Bosons with pair hopping on the square tube at filling 1

Each site of the infinite square tube (four legs, joined by a ring of rungs at every step) holds any number of bosons, n = b†b. A site has 2 leg bonds and 2 rung bonds.
H = −Σ_leg K_ij − Σ_rung K_ij + Σ u_i, with K_ij = b_i†b_j + (1/3)b_i†²b_j² + h.c. and u = 5n(n − 1).
Bound e, the lowest energy per site at mean density ⟨n⟩ = 1.

Bounds and percentage ranges are rounded outwards (lower ends down, upper ends up), and the tail's coefficients down. Gaps and other percentages come from the printed numbers.

Anderson's bound writes H as a sum of overlapping cluster Hamiltonians h, each at least its lowest level. Single bonds need no chemical potential here. Each h conserves N = Σ n, so small N can be diagonalized (levels at or near the minimum are rounded down, to certified floors). For the tail of large N, h is bounded by a sum of one-site floors, since K_ij ≤ κ_i + κ_j with κ = (2/3)n + (1/3)n².
A leg bond has h = −K₁₂ + ¼(u₁ + u₂). On |1, 1⟩, |2, 0⟩ (symmetrized) it is [0, −2; −2, 11/6]. For N = 0…2 the lowest levels are 0, −1, −1.2834. For whole n the floor is (11/12)n² − (23/12)n ≥ 0.82n − 1.82 on each end, so h ≥ 0.82N − 3.64, which is at least −1.18 from N = 3 on.
A rung bond has the same h as a leg bond.
So e ≥ −1.2834 − 1.2834 ≥ −2.567.

For the star of bonds around a site, let h be 0.58u − 1.07n at the centre, plus the mean of 0.21u + 0.05n − K over its 2 leg neighbours, plus the mean of 0.21u + 0.05n − K over its 2 rung neighbours. For N = 0…10 the lowest levels are 0, −1.663, −2.26, −2.643, −2.843, −2.8447, −2.612, −2.158, −1.494, −0.622, 0.461. For whole n the floor is (67/30)n² − 5.3034n ≥ n − 4.0701 on the centre, (43/120)n² − (5/6)n ≥ n − 2.275 on each of 2 tips and (43/120)n² − (5/6)n ≥ n − 2.275 on each of 2 tips, so h ≥ N − 13.1701, which is at least −2.1701 from N = 11 on. The stars add up to H with u replaced by u − 0.97n, so e ≥ 0.97 − 2.8447 ≥ −1.875.

Trial states bound e from above. The best Gutzwiller product of one-site states that was found has probabilities P(0), P(1), … ≈ 0.212, 0.599, 0.169, 0.019, 0.001, <0.001, … with |⟨b⟩| = 0.92. From its unrounded amplitudes, on-site energy 2.36 and hopping −3.818 give e ≤ −1.458. Products of clusters of 2 sites, holding 1/2 of the rung bonds, give −1.483. Matrix-product states of bond dimension 2, 4, 8 and 12 give −1.543, −1.575, −1.599 and −1.606.

In the table, a cluster's bonds first have equal weights within a class, each with its share of its ends. Then each u, n and bond gets its own weight. The chemical potential is optimized for every entry. Sectors up to the listed N are certified one by one, on symmetric states, which hold the lowest level by Perron–Frobenius. A double star is a bond and every bond that touches it. 'With all neighbours' adds every adjacent site, and all bonds among them. Gaps from the reweighted bounds to −1.606 are relative to T = 3.80, the size of the hopping energy in the matrix-product state.
clusters | sites | N ≤ | states in the largest sector | e ≥ (equal) | e ≥ (reweighted) | gap | seconds
bonds | 2, 2 | 24 | 13 | −2.567 | −2.567 | 25% | 0.1
4-rings | 4, 4 | 8 | 45 | −2.069 | −2.021 | 11% | 0.1
stars | 5 | 11 | 448 | −1.890 | −1.875 | 7.1% | 0.4
two 4-rings on one bond | 6, 6, 6 | 13 | 4284 | −1.872 | −1.843 | 6.2% | 4
double stars | 8, 8 | 17 | 58773 | −1.795 | −1.759 | 4.0% | 51
bonds with all neighbours | 8, 8 | 17 | 88605 | −1.789 | −1.754 | 3.9% | 110
sections 2 sites long | 8 | 17 | 22671 | −1.795 | −1.795 | 5.0% | 6

Once averaged over the lattice's symmetries, a state has the same ⟨n⟩, ⟨u⟩ and ⟨K⟩ throughout each class, and reweighting exploits that. The optimum of the equally weighted bonds with all neighbours has these uncertified averages:
part | averages | its best share of the class's u or K
α: 2 sites of degree 4 | ⟨n⟩ = 1.00, ⟨u⟩ = 2.10 | 0.31
β: 2 sites of degree 1 | ⟨n⟩ = 0.99, ⟨u⟩ = 1.76 | 0.04
γ: 4 sites of degree 2 | ⟨n⟩ = 1.00, ⟨u⟩ = 2.01 | 0.13
1 leg bond α–α | ⟨K⟩ = 1.86 | 0.25
2 leg bonds α–β | ⟨K⟩ = 1.91 | 0.21
4 rung bonds α–γ | ⟨K⟩ = 1.88 | 0.45
2 leg bonds γ–γ | ⟨K⟩ = 1.98 | 0.06
δ: 2 sites of degree 4 | ⟨n⟩ = 1.00, ⟨u⟩ = 2.10 | 0.33
ε: 4 sites of degree 2 | ⟨n⟩ = 1.00, ⟨u⟩ = 1.98 | 0.13
ζ: 2 sites of degree 2 | ⟨n⟩ = 1.00, ⟨u⟩ = 1.96 | 0.06
1 rung bond δ–δ | ⟨K⟩ = 1.87 | 0.26
4 leg bonds δ–ε | ⟨K⟩ = 1.90 | 0.48
2 rung bonds δ–ζ | ⟨K⟩ = 1.87 | 0.22
2 rung bonds ε–ε | ⟨K⟩ = 1.95 | 0.05
1 rung bond ζ–ζ | ⟨K⟩ = 1.96 | 0.02
After reweighting, ⟨u⟩ = 2.08 on sites, ⟨K⟩ = 1.92 on leg bonds and ⟨K⟩ = 1.91 on rung bonds. Leaving the weights of n, of u or of the bonds unoptimized gives −1.763, −1.785 or −1.785. With all weights free, also making equivalent sites agree on every P(n) up to n = 4 adds nothing visible. Thus −1.754 ≤ e ≤ −1.606, and the Gutzwiller bound is too high by 3.8% to 7.8% of T.

With the hopping scaled by s, using reweighted two 4-rings on one bond:
s | e ≥ | Gutzwiller e ≤ | its largest |⟨b⟩|
1/4 | −0.075 | 0.000 | 0
1/2 | −0.361 | −0.041 | 0.52
3/4 | −0.968 | −0.594 | 0.83
5/4 | −2.859 | −2.474 | 0.95
As e is concave in s, the true hopping energy at s = 1 is at least (−2.859 + 1.606)/0.25 = −5.012 and at most (−1.606 + 0.968)/0.25 = −2.552.